17 strictly correlated electrons in an exponential cloud

In continuous three-dimensional space, 17 electrons have a density ρ ∝ exp(−2r). Pairs at distance d repel with w = exp(−d/2)/d. V is the least mean repulsion of any plan, a joint distribution of the 17 positions with density ρ.

Bounds on V are rounded outwards (lower ones down, upper ones up), and percentages come from the printed numbers unless stated otherwise.

A first bound uses only ∫r²ρ = 17·3 = 51. As Σ_{i<j} d² = 17Σ|r_i|² − |Σr_i|², the mean d² of the 136 pairs is at most (1/8)·51 = 6.375, and since w is falling and convex in d², V is at least 136 times w at that d²: V ≥ 15.2.

Upper bounds. The mean number N(r) within r is 1, 2, … at r = 0.438, 0.593, 0.720, 0.836, 0.946, 1.05, 1.16, 1.28, 1.40, 1.53, 1.67, 1.82, 2.01, 2.24, 2.54, 3.04. Cut ρ into 1700 thin shells of equal weight, deal them into 100 equally likely configurations, optimize each one's angles and rotate it at random. Placing electrons at N(r) = t, 1 + t, 2 + t, … for 0 < t < 1 gives V ≤ 31.127, the zigzag t, 2 − t, 2 + t, 4 − t, 4 + t, … gives 31.030, and annealing the deal gives 31.009 (26 s).

Lower bounds. Suppose w ≥ g = u(r) + u(r′) + Σ_{l≤L} K_l(r, r′) P_l(cos θ) at all radii and mutual angles θ, where each kernel K_l is positive semidefinite. Summed over all pairs and self-pairs, its term is a sum of squared multipole moments, which average at least those of ρ (zero for l > 0). So V ≥ 16∫ρu + ½∬ρρK₀ − ½Σ∫ρK_l(r, r). A semidefinite program finds g in 20 radial splines, and interval arithmetic checks it everywhere, lowering it slightly where needed. Gaps to the best plan are relative to its repulsion:
L | unknowns | V ≥ | gap | time | g at r = r′ = 1.3
0 | 210 | 17.098 | 45% | 6 s | 0.105
1 | 420 | 27.627 | 11% | 10 s | 0.215 + 0.175 cos θ
2 | 630 | 29.954 | 3.4% | 15 s | 0.257 + 0.237 cos θ + 0.085 P₂
3 | 840 | 30.825 | 0.59% | 14 s | 0.288 + 0.298 cos θ + 0.152 P₂ + 0.054 P₃
4 | 1050 | 30.927 | 0.26% | 20 s | 0.299 + 0.320 cos θ + 0.182 P₂ + 0.075 P₃ + 0.018 P₄
6 | 1470 | 30.929 | 0.26% | 33 s | 0.299 + 0.319 cos θ + 0.182 P₂ + 0.075 P₃ + 0.018 P₄
Terms of g under 0.0005 in size are left out.

So 30.929 ≤ V ≤ 31.009. What follows is uncertified. In the best plan, multipole fluctuations account for 3% of the unrounded gap (l = 1), 4% (l = 2), 9% (l = 3) and 9% (l = 4). The rest is any other l, w − g on the plan's pairs, and discretization.

The bound's derivative approximates the Kantorovich potential v = δV/δρ; a trap −v would balance the repulsion. The last three columns are averages over the best plan, for an electron at r and for the count within r:
r | N(r) | ρ | v − v(4.1) | outward force | distance to nearest neighbour | count's variance
0.23 | 0.20 | 3.4 | 7.37 | 2.1 | 0.77 | 0.2
0.35 | 0.58 | 2.7 | 7.07 | 2.8 | 0.81 | 0.2
0.64 | 2.35 | 1.5 | 6.07 | 3.8 | 0.84 | 0.5
0.85 | 4.13 | 0.99 | 5.25 | 3.9 | 0.88 | 0.2
1 | 5.50 | 0.73 | 4.68 | 3.7 | 0.94 | 0.7
1.2 | 7.31 | 0.49 | 3.97 | 3.4 | 1.0 | 0.8
1.4 | 9.02 | 0.33 | 3.33 | 3.0 | 1.2 | 0.4
1.7 | 11.22 | 0.18 | 2.53 | 2.4 | 1.3 | 0.9
2 | 12.95 | 0.099 | 1.89 | 1.9 | 1.6 | 0.4
2.4 | 14.58 | 0.045 | 1.25 | 1.4 | 1.8 | 0.4
3.4 | 16.41 | 0.0060 | 0.325 | 0.61 | 2.6 | 0.2
4.1 | 16.80 | 0.0015 | 0 | 0.35 | 3.2 | 0.2

How closely the rounded series for g follow w at r = r′ = 1.3:
θ | w | L = 1 | L = 2 | L = 4 | L = 6
15° | 2.487 | 0.384 | 0.562 | 0.844 | 0.843
30° | 1.061 | 0.367 | 0.515 | 0.715 | 0.714
45° | 0.611 | 0.339 | 0.446 | 0.550 | 0.549
60° | 0.402 | 0.303 | 0.365 | 0.398 | 0.398
75° | 0.286 | 0.260 | 0.284 | 0.286 | 0.286
90° | 0.217 | 0.215 | 0.215 | 0.215 | 0.215
105° | 0.173 | 0.170 | 0.162 | 0.172 | 0.172
120° | 0.144 | 0.128 | 0.128 | 0.144 | 0.144
150° | 0.113 | 0.063 | 0.105 | 0.112 | 0.113
180° | 0.105 | 0.040 | 0.105 | 0.104 | 0.105

Each program's dual is a relaxed pair distribution. In any plan 17 + 2⟨Σ_{i<j} P_l(cos θ)⟩ is a mean square, but these distributions need to keep it nonnegative only for l ≤ L:
l | L = 1 | L = 2 | L = 4 | L = 6 | plan
1 | 0.1 | 0.2 | 0.6 | 0.6 | 0.5
2 | −113 | 0.9 | 0.6 | 0.5 | 0.8
3 | 39 | −103 | 2.7 | 2.7 | 5
4 | 109 | 110 | 9 | 9 | 5
5 | −10 | 2.0 | 11 | 11 | 10
6 | −49 | 80 | 57 | 59 | 45